An organic radical with 10 nuclei, in a field

An electron spin 1/2 has H = 100 Sᶻ + Σ A S·I (model values, MHz) with 1 × ¹⁴N (I = 1, A = 60), 4 × ¹⁴N (I = 1, A = 10), 4 × ¹⁴N (I = 1, A = 6) and 1 × ¹H (I = 1/2, A = −8). Bound the lowest energy E at M = Sᶻ + Σ Iᶻ = −6, 0 and 3.

Bounds are rounded outwards (lower ones down, upper ones up), and the pieces' minima and the coefficients in Hψ/ψ are rounded down. Gains and percentages come from the printed bounds.

A star of bonds has no sign problem, so by Perron–Frobenius each group's total spin K is maximal in the lowest state, K = (1, 4, 4, 1/2). Give each a piece A S·K + βSᶻ − μm, with m = Sᶻ + Kᶻ. These sum to H − μM if Σβ = 100 + 3μ, and then E ≥ μM + the sum of their minima. Their lower Breit–Rabi levels are −A/4 − μm − ½√(A²(K+½)² + 2Aβm + β²), or AK/2 ± β/2 − μm in the stretched states m = ±(K+½). With μ = 0, β = (92, 5, 3, 0) gives E ≥ −89.304 − 26.995 − 16.197 − 2.000 = −134.496 at every M.

Barta's bound is E ≥ min Hψ/ψ for any ψ > 0, with the off-diagonal elements made negative. View a group as 2K qubits with n up, and take ψ = Π zⁿ. To the diagonal energy, flip-flops add −Σ|A|z(2K − n)/2 with the electron up, and −Σ|A|n/(2z) with it down.

M = −6. The basis state Sᶻ = −1/2, Kᶻ = (1, −2, −4, −1/2) gives E ≤ −(100 + 60×1 − 10×2 − 6×4 + 8×1/2)/2 = −60. With μ = −6 the minima are:
  A = 60, β = 18.3, at m = −1/2: −15 − 3 − ½√(90² − 1098 + 18.3²) ≥ −60.828
  A = 10, β = 43, at m = −5/2: −2.5 − 15 − ½√(45² − 2150 + 43²) ≥ −38.261
  A = 6, β = 29.1, at m = −7/2: −1.5 − 21 − ½√(27² − 1222.2 + 29.1²) ≥ −31.903
  A = −8, β = −8.4, at m = −1 (stretched): −2 + 4.2 − 6 ≥ −3.800
So E ≥ −60.828 − 38.261 − 31.903 − 3.800 + 36 = −98.792. With z = (1.36, 0.628, 0.301, 1), Hψ/ψ is at least:
  electron up, Σn = 3: −127.944 + 70.8n₁ + 8.14n₂ + 3.903n₃, least at (0, 0, 2, 1): −120.138
  electron down, Σn = 4: 10 − 52.059n₁ − 12.962n₂ − 12.967n₃, least at (2, 0, 2, 0): −120.052
So E ≥ −120.138 by Barta. Diagonalizing 36 states certifies [−83.76, −83.75], with ⟨Kᶻ⟩ ≈ (0.58, −2.26, −3.56, −0.47).

M = 0. The basis state Sᶻ = −1/2, Kᶻ = (1, 4, −4, −1/2) gives E ≤ −(100 + 60×1 + 10×4 − 6×4 + 8×1/2)/2 = −90. With μ = −2.5 the minima are:
  A = 60, β = 38, at m = 1/2: −15 + 1.25 − ½√(90² + 2280 + 38²) ≥ −68.120
  A = 10, β = 29.5, at m = 3/2: −2.5 + 3.75 − ½√(45² + 885 + 29.5²) ≥ −29.492
  A = 6, β = 29, at m = −3/2: −1.5 − 3.75 − ½√(27² − 522 + 29²) ≥ −21.437
  A = −8, β = −4, at m = −1 (stretched): −2 + 2 − 2.5 ≥ −2.500
So E ≥ −68.120 − 29.492 − 21.437 − 2.500 = −121.549. With z = (1.6, 1.6, 1, 1), Hψ/ψ is at least:
  electron up, Σn = 9: −198 + 78n₁ + 13n₂ + 6n₃, least at (0, 0, 8, 1): −150
  electron down, Σn = 10: 10 − 48.75n₁ − 8.125n₂ − 6n₃, least at (2, 8, 0, 0): −152.5
So E ≥ −152.5 by Barta. Diagonalizing 98 states certifies [−105.01, −105.00], with ⟨Kᶻ⟩ ≈ (0.80, 1.79, −1.73, −0.48).

M = 3. The basis state Sᶻ = −1/2, Kᶻ = (1, 4, −1, −1/2) gives E ≤ −(100 + 60×1 + 10×4 − 6×1 + 8×1/2)/2 = −99. With μ = −2 the minima are:
  A = 60, β = 49, at m = 1/2: −15 + 1 − ½√(90² + 2940 + 49²) ≥ −71.968
  A = 10, β = 24, at m = 5/2: −2.5 + 5 − ½√(45² + 1200 + 24²) ≥ −28.327
  A = 6, β = 24, at m = −1/2: −1.5 − 1 − ½√(27² − 144 + 24²) ≥ −19.537
  A = −8, β = −3, at m = −1 (stretched): −2 + 1.5 − 2 ≥ −2.500
So E ≥ −71.968 − 28.327 − 19.537 − 2.500 − 6 = −128.332. With z = (1.87, 2.48, 4.8, 1), Hψ/ψ is at least:
  electron up, Σn = 12: −340.6 + 86.1n₁ + 17.4n₂ + 17.4n₃, least at (0, 8, 3, 1): −149.2
  electron down, Σn = 13: 10 − 46.043n₁ − 7.017n₂ − 3.625n₃, least at (2, 8, 3, 0): −149.097
So E ≥ −149.2 by Barta. Diagonalizing 72 states certifies [−112.860, −112.859], with ⟨Kᶻ⟩ ≈ (0.87, 2.91, 0.12, −0.48).

Each bound's distance from the upper end of E's enclosure, relative to that end's gain below the basis state. The last two bounds optimize a log ψ that is quadratic in the n's:
M | gain | pieces | Barta | quadratic, lower | quadratic, upper
−6 | 23.75 | 63% | 153% | −86.21 (10%) | −83.60 (0.63%)
0 | 15 | 110% | 317% | −107.71 (18%) | −104.90 (0.67%)
3 | 13.859 | 112% | 262% | −115.33 (18%) | −112.782 (0.56%)